The order of the levels of a Coulomb-plus-square-root potential for strangeonium

In the continuum in three dimensions, H = −2∇² + V(r), in GeV and GeV⁻¹, for two quarks of mass 0.5, with V(r) = −0.35/r + 0.7√r. A level's label starts with its number of radial nodes plus one. In what order do the lowest levels come, and how short a proof does each step have?

Bounds are rounded outwards (lower ones down, upper ones up), and each staircase's heights away from the curve that it bounds, sometimes with an extra margin. Gaps between levels come from the printed numbers.

At a fixed energy ε, w = √r times the radial function obeys w″ = Qw in the variable ln r, with Q = (ℓ + ½)² + 0.5r²(V − ε). By Sturm's theorem its zeros count the sector's levels below ε, and raising Q can only remove zeros. So a staircase above Q can prove that one level is below ε, and a staircase below Q that the next is above. The table lists consecutive levels from a validated integration, with the running number of states, not counting spin. It then gives the uncertified kinetic energy, the gap to the next level, between the middles of their intervals and relative to the lower one's kinetic energy, a separating ε, and the fewest steps found for the two staircases, with at most 60 each and round radii.

level | E between | states | ⟨T⟩ | gap | ε | steps
1s | 1.4426 and 1.4427 | 1 | 0.377 | 124% | 1.7 | 6 + 3
1p | 1.9087 and 1.9088 | 4 | 0.429 | 49% | 1.97 | 14 + 9
2s | 2.1188 and 2.1189 | 5 | 0.475 | 25% | 2.2 | 21 + 12
1d | 2.2392 and 2.2393 | 10 | 0.482 | 35% | 2.32 | 10 + 12
2p | 2.4076 and 2.4077 | 13 | 0.516 | 19% | 2.46 | 26 + 8
1f | 2.5072 and 2.5073 | 20 | 0.528 | 12% | 2.53 | 25 + 57
3s | 2.5721 and 2.5722 | 21 | 0.553 | 14% | 2.63 | 38 + 58
2d | 2.6498 and 2.6499 | 26 | 0.557 | 16% | 2.71 | 19 + 13
1g | 2.7372 and 2.7373 | 35 | 0.570 | – | – | –

Two of these pairs of staircases are written out below. On a step of height ±k², let a be k times its length in ln r. Then y = w′/w becomes k(y + k tanh a)/(k + y tanh a) for +k², and k(y − k tan a)/(k + y tan a) for −k². A finite first step starts w at y = k, and the last step adds a zero if it's entered with y < −k. A wall is an infinitely high step, which starts w at zero or ends the count. Each row gives the radius where a step ends, its height (proved in interval arithmetic), a, the new y and the zeros so far. The proof itself uses unrounded a and y.

For 1p < 1.97, Q = 0.005(450 − 35r − 197r² + 70r^(5/2)), and a staircase above Q must give at least one zero:
r | height | a | y | zeros
1.35 | 2.26 | – | 1.503 | 0
1.9 | 0.96 | 0.3348 | 1.217 | 0
2.4 | 0.11 | 0.07748 | 0.9679 | 0
2.8 | −0.72 | 0.1308 | 0.7446 | 0
3.3 | −1.37 | 0.1923 | 0.4597 | 0
3.8 | −2.13 | 0.2059 | 0.1453 | 0
4.3 | −2.78 | 0.2061 | −0.1996 | 0
6.1 | −3.29 | 0.6343 | −1.669 | 0
6.9 | −2.08 | 0.1777 | −2.434 | 0
7.7 | 0.09 | 0.03291 | −3.307 | 0
8.6 | 3.81 | 0.2158 | −4.519 | 0
10 | 12.68 | 0.5371 | −7.350 | 0
12.5 | 39.51 | 1.403 | 49.65 | 1
∞ | wall | – | – | 1

For 2s > 1.97, Q = 0.005(50 − 35r − 197r² + 70r^(5/2)), and a staircase below Q must give at most one zero:
r | height | a | y | zeros
0.275 | 0.14 | – | 0.3742 | 0
0.57 | −0.09 | 0.2187 | 0.2408 | 0
0.91 | −0.45 | 0.3138 | 0.02066 | 0
1.3 | −0.97 | 0.3513 | −0.3377 | 0
1.75 | −1.66 | 0.3830 | −0.9579 | 0
2.5 | −2.89 | 0.6063 | −3.507 | 0
7.9 | −5.72 | 2.752 | −1.576 | 1
10 | −1.22 | 0.2604 | −3.016 | 1
∞ | 10.67 | – | k ≈ 3.266 | 1

For 1d < 2.32, Q = 6.25 − 0.175r − 1.16r² + 0.35r^(5/2), and a staircase above Q must give at least one zero:
r | height | a | y | zeros
2.55 | 6.26 | – | 2.502 | 0
3.5 | 1.9 | 0.4365 | 1.758 | 0
4.3 | −0.55 | 0.1527 | 1.204 | 0
5 | −2.53 | 0.2399 | 0.6879 | 0
5.8 | −4.05 | 0.2987 | 0.06177 | 0
8.4 | −5.43 | 0.8631 | −2.582 | 0
9.7 | −2.02 | 0.2045 | −4.615 | 0
11.5 | 7.8 | 0.4754 | −12.58 | 0
15.5 | 55.91 | 2.232 | 8.186 | 1
∞ | wall | – | – | 1

For 2p > 2.32, Q = 2.25 − 0.175r − 1.16r² + 0.35r^(5/2), and a staircase below Q must give at most one zero:
r | height | a | y | zeros
1.15 | 1 | – | 1.000 | 0
1.7 | −0.1 | 0.1236 | 0.6897 | 0
2.1 | −1 | 0.2113 | 0.4140 | 0
2.5 | −2 | 0.2466 | 0.05404 | 0
3 | −3.3 | 0.3312 | −0.5648 | 0
3.5 | −4.6 | 0.3306 | −1.430 | 0
4.2 | −6.3 | 0.4576 | −3.707 | 0
9.2 | −10.5 | 2.541 | −0.8331 | 1
10.5 | −7.7 | 0.3668 | −2.147 | 1
12 | −2.5 | 0.2111 | −3.506 | 1
14 | 7.6 | 0.4250 | −4.898 | 1
∞ | 29.1 | – | k ≈ 5.394 | 1